Using the spin of an open shell in a 2-RDM bound: 6 electrons in 6 orbitals of AlB at 3.40 Å

AlB, with its nuclei 3.40 Å apart along z. We keep 6 electrons in 6 delocalized ROHF/cc-pVDZ orbitals of the triplet, named by their main parts, and freeze the other 12. Filled in the mean field: 1 = s(B) + s(Al), 2 = s(B) − s(Al). Half filled: 3 = πx(Al–B), 4 = πy(Al–B). Empty: 5 = pz(B) − pz(Al), 6 = pz(B) + pz(Al).

H = Σ h_pq E_pq + ½ Σ (pq|rs)(E_pq E_rs − δ_qr E_ps), where E_pq = a_p†a_q + b_p†b_q, and a and b annihilate up and down electrons. Our bounds are for this finite model, defined by these rounded integrals, with h_pq = h_qp, (pq|rs) = (qp|rs) = (rs|pq) and all others zero. Repulsion integrals under 2 were replaced by their mean field. All energies are in millihartree.
h11 = −1716, h22 = −1570, h33 = −1405, h44 = −1405, h55 = −1333, h66 = −1525, h12 = −153, h15 = 58, h16 = 59, h25 = −99, h26 = 75, h56 = −136
(11|11) = 306, (11|22) = 267, (11|33) = 280, (11|44) = 280, (11|55) = 244, (11|66) = 335, (22|22) = 277, (22|33) = 237, (22|44) = 237, (22|55) = 262, (22|66) = 264, (33|33) = 279, (33|44) = 256, (33|55) = 212, (33|66) = 303, (44|44) = 279, (44|55) = 212, (44|66) = 303, (55|55) = 281, (55|66) = 232, (66|66) = 419
(12|12) = 114, (13|13) = 46, (14|14) = 46, (15|15) = 39, (16|16) = 53, (23|23) = 28, (24|24) = 28, (25|25) = 44, (26|26) = 39, (34|34) = 11, (35|35) = 9, (36|36) = 14, (45|45) = 9, (46|46) = 14, (56|56) = 57
(11|12) = 56, (11|15) = −9, (11|16) = −17, (11|25) = 28, (11|26) = −20, (11|56) = 39, (22|12) = −14, (22|15) = −2, (22|16) = −7, (22|26) = −12, (22|56) = −6, (33|12) = 64, (33|15) = −6, (33|16) = −13, (33|25) = 30, (33|26) = −15, (33|56) = 41, (44|12) = 64, (44|15) = −6, (44|16) = −13, (44|25) = 30, (44|26) = −15, (44|56) = 41, (55|12) = −39, (55|15) = −17, (55|16) = −6, (55|25) = −3, (55|26) = −15, (55|56) = −27, (66|12) = 111, (66|16) = −18, (66|25) = 43, (66|26) = −13, (66|56) = 84
(12|15) = 12, (12|16) = −6, (12|25) = 34, (12|26) = 5, (12|56) = 75, (13|23) = 18, (13|36) = −2, (14|24) = 18, (14|46) = −2, (15|16) = 15, (15|25) = −17, (15|26) = 32, (15|56) = 12, (16|25) = 19, (16|26) = 34, (16|56) = 4, (23|35) = 5, (23|36) = −3, (24|45) = 5, (24|46) = −3, (25|26) = −5, (25|56) = 25, (26|56) = 10, (35|36) = 3, (45|46) = 3

How cheaply can we narrow the window on the energy E of the lowest triplet, and how much comes from its spin alone? The variational 2-RDM (two-electron reduced density matrix) lower bound, or bootstrap, is a semidefinite program. Its unknowns are the one- and two-body moments (expectation values), and it minimizes ⟨H⟩ under conditions that the true state meets. The moments that it finds, the minimizer, need not be those of any state. They can be taken real, and averaged over spin rotations and the changes of orbitals' signs that leave H unchanged. For an open shell, averaging over rotations makes the program smaller but the bound weaker. We start with the sum rules ⟨N⟩ = 6, ⟨E_pq N⟩ = 6⟨E_pq⟩ and ⟨S²⟩ = 2, and with ⟨O†O⟩ ≥ 0 for every O that removes two electrons (the P condition), adds two (Q) or moves one (G). Our plan from the start is to take the state with Sz = S in place of the average over rotations. In the first step we compare that with some cheap conditions, and then we set a target for the gap. At each later step we try further conditions, going on to larger ones, up to a limit, if none gains much. We shortlist them by their results, and from that list keep the cheapest that meets the target, or else the cheapest that gains at least nine tenths as much as the best.

For orbital 1, say, α1 = a1†a1, β1 = b1†b1, α1′ = 1 − α1, n1 = E11, m1 = 2 − n1, q1 = n1 − 1, S1 is its spin, and z1 and s1 project on zero and single occupation. A configuration lists the number of electrons in each orbital. The upper bound comes from a trial state, here an equal mixture of the two degenerate lowest triplet eigenvectors, at −5837.30. Its main configurations, with their weights rounded down, are 221010 40.1%, 220110 40.1%, 221001 7.4%, 220101 7.4%, 211011 0.66%, 210111 0.66%. Numbers are computed in floating point unless they are called proved. Proved bounds are rounded outwards. Unproved energies and gains can be off by 1 in their last digit, as we round them so that they add up. Working uses the printed numbers, an expectation value given without working uses the unrounded moments, and a 0 may be a small number rounded.

Step 1. P, Q and G give −5859.83, which leaves a gap of 22.53. We show a few of the moments, rounded, in units of 10⁻³. We mostly pick ones that differ a lot from the trial state's, or that a test below depends on.
moment | meaning | trial state | minimizer
s3 | πx(Al–B) singly occupied | 500 | 419
s4 | πy(Al–B) singly occupied | 500 | 419
z1 | orbital 1 empty | 9 | 45
q3q4 | excess electrons in πx(Al–B) times excess electrons in πy(Al–B) | 0 | 230
S3·S4 | spin correlation of πx(Al–B) and πy(Al–B) | 0 | 32
S5·S6 | spin correlation of orbital 5 and orbital 6 | −4 | −79
E65 | an electron from orbital 5 to orbital 6 | 353 | 365
Against the trial state, the minimizer changes the terms of H that move no electrons by +49.6. Among the others, it saves most on moving an electron from orbital 5 to orbital 6 (−26.9), then an electron from orbital 1 to orbital 2 (−13.2).

In this step we search separately for inequalities that involve the total spin, and reserve up to two numbered tests for them, even if other kinds of test promise more. To find the other numbered tests, we scan thousands of simple inequalities at the minimizer, and pick a few that it breaks, favouring short ones with a large estimated gain.

(1) Let T = S3 + S4, the spin of πx(Al–B) and πy(Al–B), and R = S − T. They must couple to spin 1, so T·S = ½(S² + T² − R²) is 0 if T² = 0, and otherwise has these ranges: T² = ¾, −½ to 1; T² = 2, −1 to 2. So 4 T² − 3 T·S ≥ 0.
⟨T²⟩ = ⟨¾ s3 + ¾ s4 + 2 S3·S4⟩ = ¾(419) + ¾(419) + 2(32) = 692.5
⟨T·R⟩ = ⟨S1·S3 + S2·S3 + S3·S5 + S3·S6 + S1·S4 + S2·S4 + S4·S5 + S4·S6⟩ = 19 + 17 + 90 + 39 + 19 + 17 + 90 + 39 = 330
With T·S = T² + T·R, ⟨4 T² − 3 T·S⟩ = ⟨T² − 3 T·R⟩ = 692.5 − 3(330) = −297.5, which is impossible. The trial state gives 5.1.

(2) While πy(Al–B) holds one electron, the other orbitals have spin ½ or 3/2, to make 1 in all. Then S4·S = ½(S² + S4² − (S − S4)²) is 1 or −½. So S4·S ≤ s4.
⟨S4·S⟩ = ⟨¾ s4 + S1·S4 + S2·S4 + S3·S4 + S4·S5 + S4·S6⟩ = ¾(419) + 19 + 17 + 32 + 90 + 39 ≈ 511
⟨s4 − S4·S⟩ = 419 − 511 = −92, which is impossible. The trial state gives 0.8.

(3) W = S1·S2 − 3 S1·S3 vanishes unless orbital 1 has an unpaired electron. If only orbital 2 has one too, W ≥ −¾, and if only 3 has, W ≥ −¾. If both have, W is −½ in the quartet and ½ ± ½√13 in the doublets. So, rounding down, W ≥ −(11/8) s1.
⟨(11/8) s1 + S1·S2 − 3 S1·S3⟩ = (11/8)(21) + (−10) − 3(19) ≈ −38, which is impossible. The trial state gives 12.6. Mixing in 38/50.6 ≈ 75% of the trial state would repair it, so alone it can close at most that much of the gap.

Erdahl's T1 condition is ⟨O†O + OO†⟩ ≥ 0 for any sum O of products of three annihilators. The three-body terms cancel. T2 is like T1, but for products of a creator followed by two annihilators. T2′ extends T2 by letting each of its two squares add its own single annihilators, on any of the same orbitals, to O. Braces limit O to some orbitals. Three sets in braces give the orbitals for each of O's three factors. Doublet or quartet limits O to that spin. We can ask that a few orbitals have a positive reduced density matrix, with only the electron numbers and spins that the other orbitals can complete. Its higher moments are new unknowns, shared with any other condition on those orbitals.
A condition's cost is its number of Lagrange multipliers: one for an equation or inequality, and r(r + 1)/2 for each spin block with r rows, which makes 2034 for P, Q and G. Its least eigenvalue is that of its matrix at the current minimizer, in the moments' units, with a row for each distinct product of operators. Its gain is the rise in the bound when we add it and solve again. A density matrix has a row for each allowed state. Higher moments are chosen to make the least eigenvalue as large as possible, even where kept conditions share them.
Instead of averaging over rotations, we can take the member |ψ⟩ of the multiplet with Sz = S. Its up and down moments are then separate unknowns, the sum rules say that N↑ − 4, N↓ − 2 and S₊ = Σ a_p†b_p annihilate it, and each block has one change in Sz instead of one spin.
To search for good orbitals for a type of condition, we estimate the gains of many choices, solve with up to three of the most promising, and list the best. Other candidates may just take the orbitals of a numbered test. In all we solve with 15 conditions, and list 9.
condition | cost | least eigenvalue | gain
(1) alone | 1 | – | 1.48
(3) alone | 1 | – | 0.38
(2) for every choice of orbitals | 6 | – | 4.87
(1) for every choice of orbitals | 15 | – | 3.77
density matrix of {1,2,3} | 103 | −2.9 | 2.70
quartet T2 on {1,2,5,6} | 300 | −18 | 2.60
T1 on {1,2,3,5,6} | 875 | −31 | 6.83
T2′ on {1,2}†{1,2}{1,3,4,5,6} | 1446 | −32 | 6.74
P, Q and G for Sz = S | 5772 | – | 17.81
Taking Sz = S gains most in this table, but we put a low cap on the others' cost. Adding all of T1 instead would gain 12.88 at a cost of 2695. As planned, we take Sz = S from now on, and the gap falls to 4.72. We set a target of 0.5.

Step 2. The unit is now 10⁻⁴.
moment | meaning | trial state | minimizer
q5 | excess electrons in orbital 5 | −1414 | −1710
α3 − β3 | spin density of πx(Al–B) | 4992 | 5254
α5 − β5 | spin density of orbital 5 | 8142 | 7597
S3·S4 | spin correlation of πx(Al–B) and πy(Al–B) | 0 | 146
E51E62 | electrons from orbital 1 to orbital 5 and from orbital 2 to orbital 6 | −587 | −1170

The negative eigenvalues of the whole T1 matrix, over spin orbitals, add up to −1464 in those units, with most weight on products of the orbitals 256 (16%), 255 (11%), 156 (8%) and 155 (6%). Those of T2 add up to −6099, led by 2†25 (5%), 2†26 (5%), 1†16 (5%) and 1†25 (5%).

(4) This tests the amplitude for moving an electron from orbital 1 to orbital 2 with the T2 operators u = a6†b2b5, v = a6†b1b5 and w = a6†b5b6, writing (u,v) for ⟨u†v + vu†⟩.
(u,u) = ⟨β2β5α6′ + β2′β5′α6⟩ = ⟨β5 − β2′β5 + β2′α6 − β5α6⟩ = 347 − 246 + 259 − 282 = 78
(v,v) = ⟨β1β5α6′ + β1′β5′α6⟩ = ⟨β5 − β1′β5 + β1′α6 − β5α6⟩ = 347 − 226 + 244 − 282 = 83
(w,w) = ⟨β5α6′β6 + β5′α6β6′⟩ = ⟨α6 − β5α6 + β5β6 − α6β6⟩ = 1812 − 282 + 35 − 141 = 1424
(u,v) = ⟨b2†b1β5 − b2†b1α6⟩ = −10 − (−132) = 122
(u,w) = ⟨−b6†b2β5 + b6†b2α6⟩ = −33 + (−171) = −204
(v,w) = ⟨−b6†b1β5 + b6†b1α6⟩ = −4 + 14 = 10
For O = 6u − 5v + w, (O,O) = 36(78) + 25(83) + 1424 − 60(122) + 12(−204) − 10(10) = −3561, which is impossible. The trial state gives 1415. So alone it can close at most 3561/4976 ≈ 72% of the gap.

Spin-resolved P, Q and G count only the part of O|ψ⟩ whose spin equals its Sz = M ≥ 0. With O′ = [S₊, O] and O″ = [S₊, O′], its squared norm is ⟨O†O⟩ − ⟨O′†O′⟩/(2M + 2) + ⟨O″†O″⟩/(2(2M + 2)(2M + 3)). The Brillouin conditions are ⟨[H, E_pq]⟩ = 0, which holds in any eigenstate.
We solve with 12 conditions, and list 9.
condition | cost | least eigenvalue | gain
(4) alone | 1 | – | 0.17
(4) with any coefficients | 6 | −59 | 0.18
Brillouin conditions | 15 | – | 0.00
T2 on {2,5} | 116 | −8.8 | 0.00
density matrix of {1,2,5} | 205 | – | 1.29
T1 on {1,2,5,6} | 620 | −135 | 2.18
spin-resolved P | 906 | −12 | 0.06
spin-resolved Q | 906 | −31 | 0.21
spin-resolved G | 3960 | −58 | 0.94
Nothing comes from the Brillouin conditions, since P, Q and G are the same in any orbitals, so that no rotation of the minimizer can lower its energy. We keep T1 on {1,2,5,6}, and the gap falls to 2.54.

Step 3.
moment | meaning | trial state | minimizer
q4 | excess electrons in πy(Al–B) | −4905 | −4748
α2 − β2 | spin density of orbital 2 | 61 | 156
α5 − β5 | spin density of orbital 5 | 8142 | 7934
S3·S4 | spin correlation of πx(Al–B) and πy(Al–B) | 0 | 76
E21 | an electron from orbital 1 to orbital 2 | −183 | −168

The negative eigenvalues of T1 add up to −583, led by 136 (7%), 146 (7%), 235 (6%) and 245 (6%). Those of T2 add up to −2945, led by 1†16 (4%), 2†25 (4%), 1†12 (4%) and 1†15 (4%).

(5) This tests the amplitude for moving a pair from orbital 1 to πy(Al–B) with the T2 operators u = b4†b1b3, v = b4†b2b3, w = a1†b3a4 and x = a2†b3a4.
(u,u) = ⟨β1β3β4′ + β1′β3′β4⟩ = ⟨β3 − β1′β3 + β1′β4 − β3β4⟩ = 14
(v,v) = ⟨β2β3β4′ + β2′β3′β4⟩ = ⟨β3 − β2′β3 + β2′β4 − β3β4⟩ = 14
(w,w) = ⟨α1′β3α4 + α1β3′α4′⟩ = ⟨1 − α1′ − β3 − α4 + α1′β3 + α1′α4 + β3α4⟩ = 4871
(x,x) = ⟨α2′β3α4 + α2β3′α4′⟩ = ⟨1 − α2′ − β3 − α4 + α2′β3 + α2′α4 + β3α4⟩ = 4825
(u,v) = ⟨b2†b1β3 − b2†b1β4⟩ = 0
(u,w) = ⟨−a4†b4†b1a1⟩ = 441
(u,x) = ⟨−a4†b4†b1a2⟩ = 194
(v,w) = ⟨−a4†b4†b2a1⟩ = 153
(v,x) = ⟨−a4†b4†b2a2⟩ = 280
(w,x) = ⟨a2†a1 − a2†a1β3 − a2†a1α4⟩ = 5
For O = 16u + 10v − 2w − x, (O,O) = 256(14) + 100(14) + 4(4871) + 4825 + 320(0) − 64(441) − 32(194) − 40(153) − 20(280) + 4(5) = −16839, which is impossible. The trial state gives 4970. So alone it can close at most 16839/21809 ≈ 77% of the gap.

We solve with 20 conditions, and list 12.
condition | cost | least eigenvalue | gain
(5) alone | 1 | – | 0.07
T2 on {1,2} | 116 | 26 | 0.00
density matrix of {1,2,5} | 205 | – | 0.49
T1 on {3}{1,2}{2,5,6} | 302 | −50 | 0.30
T1 on {1,2,4,5} | 620 | −34 | 0.05
spin-resolved P | 906 | −4.9 | 0.02
spin-resolved Q | 906 | −8.1 | 0.04
T2 on {1,2,6} | 1422 | −24 | 0.15
T2′ on {1,2,5} | 1896 | −33 | 0.17
T1 on {1,2,4,5,6} | 2660 | −52 | 0.45
T2′ on {1,2,6}†{5,6}{1,2,5} | 3432 | −48 | 0.81
spin-resolved G | 3960 | −33 | 0.32
We keep T2′ on {1,2,6}†{5,6}{1,2,5}, and the gap falls to 1.73.

Step 4.
moment | meaning | trial state | minimizer
m2 | holes in orbital 2 | 410 | 513
α2 − β2 | spin density of orbital 2 | 61 | 142
α5 − β5 | spin density of orbital 5 | 8142 | 8012
S3·S4 | spin correlation of πx(Al–B) and πy(Al–B) | 0 | 34
E21 | an electron from orbital 1 to orbital 2 | −183 | −200
Against the trial state, the minimizer changes the terms of H that move no electrons by +4.01. Among the others, it saves most on moving an electron from orbital 1 to orbital 2 (−1.41), then a pair from orbital 1 to πx(Al–B) (−0.69), then a pair from orbital 1 to πy(Al–B) (−0.69).

The negative eigenvalues of T1 add up to −292, led by 136 (7%), 146 (7%), 235 (6%) and 245 (6%). Those of T2 add up to −1217, led by 1†12 (5%), 1†16 (5%), 2†16 (5%) and 1†15 (4%).

We solve with 13 conditions, and list 9.
condition | cost | least eigenvalue | gain
density matrix of {1,2,5} | 205 | – | 0.19
spin-resolved Q | 906 | −0.25 | 0.00
spin-resolved P | 906 | −0.08 | 0.00
T2 on {1,2,5} | 1422 | −4.5 | 0.01
T2′ on {1,2,5} | 1896 | −6.5 | 0.02
T1 on {1,2,3,4,6} | 2660 | −21 | 0.16
spin-resolved G | 3960 | −22 | 0.14
T2′ on {1,2,5,6}†{1,2,5}{1,2,6} | 8432 | −50 | 0.86
all of T1 | 8610 | −42 | 0.86
We keep T2′ on {1,2,5,6}†{1,2,5}{1,2,6}, and the gap falls to 0.87.

Step 5.
moment | meaning | trial state | minimizer
m1 | holes in orbital 1 | 347 | 388
α2 − β2 | spin density of orbital 2 | 61 | 93
α5 − β5 | spin density of orbital 5 | 8142 | 8073
S3·S4 | spin correlation of πx(Al–B) and πy(Al–B) | 0 | 15
E21 | an electron from orbital 1 to orbital 2 | −183 | −201

The negative eigenvalues of T1 add up to −126, led by 123 (7%), 124 (7%), 136 (6%) and 146 (6%). Those of T2 add up to −397, led by 3†14 (4%), 4†13 (4%), 1†12 (4%) and 3†13 (4%).

We solve with 9 conditions, and list 7.
condition | cost | least eigenvalue | gain
Brillouin conditions | 15 | – | 0.00
T1 on {1,2,3,6} | 620 | −2.2 | 0.00
spin-resolved Q | 906 | −0.10 | 0.01
spin-resolved P | 906 | −0.56 | 0.01
T2 on {1,2,3} | 1422 | 5.0 | 0.00
spin-resolved G | 3960 | −9.0 | 0.07
all of T1 | 8610 | −18 | 0.29
We keep all of T1, and the gap falls to 0.58.

In one more step we solve with 10 conditions, but the one that we would keep narrows the gap by only 9%. We stop without it.

The bound falls short of the target. All three spin-resolved conditions, in place of our additions, would leave 3.66. Leaving out each addition in turn would lose 0.00, 0.00, 0.29 and 0.29. For comparison, P, Q and G for Sz = S would leave 1.02 with all of T1 at a cost of 8610, or 0.06 with all of T2′ at a cost of 109632.

For the conditions that we kept, the Lagrange multipliers write H as a constant plus terms with nonnegative expectation values (a sum-of-squares certificate, too long to print). Rounding them and the trial state, checking in exact arithmetic and rounding the result outwards proves −5837.89 ≤ E ≤ −5837.29.
Evaluating the certificate in the trial state shows where the remaining gap is, rounded so as to add up: 0.04 in P, 0.07 in Q, 0.14 in G, 0.11 in T2′ on {1,2,5,6}†{1,2,5}{1,2,6} and 0.22 in all of T1. The other conditions have under 0.01 each.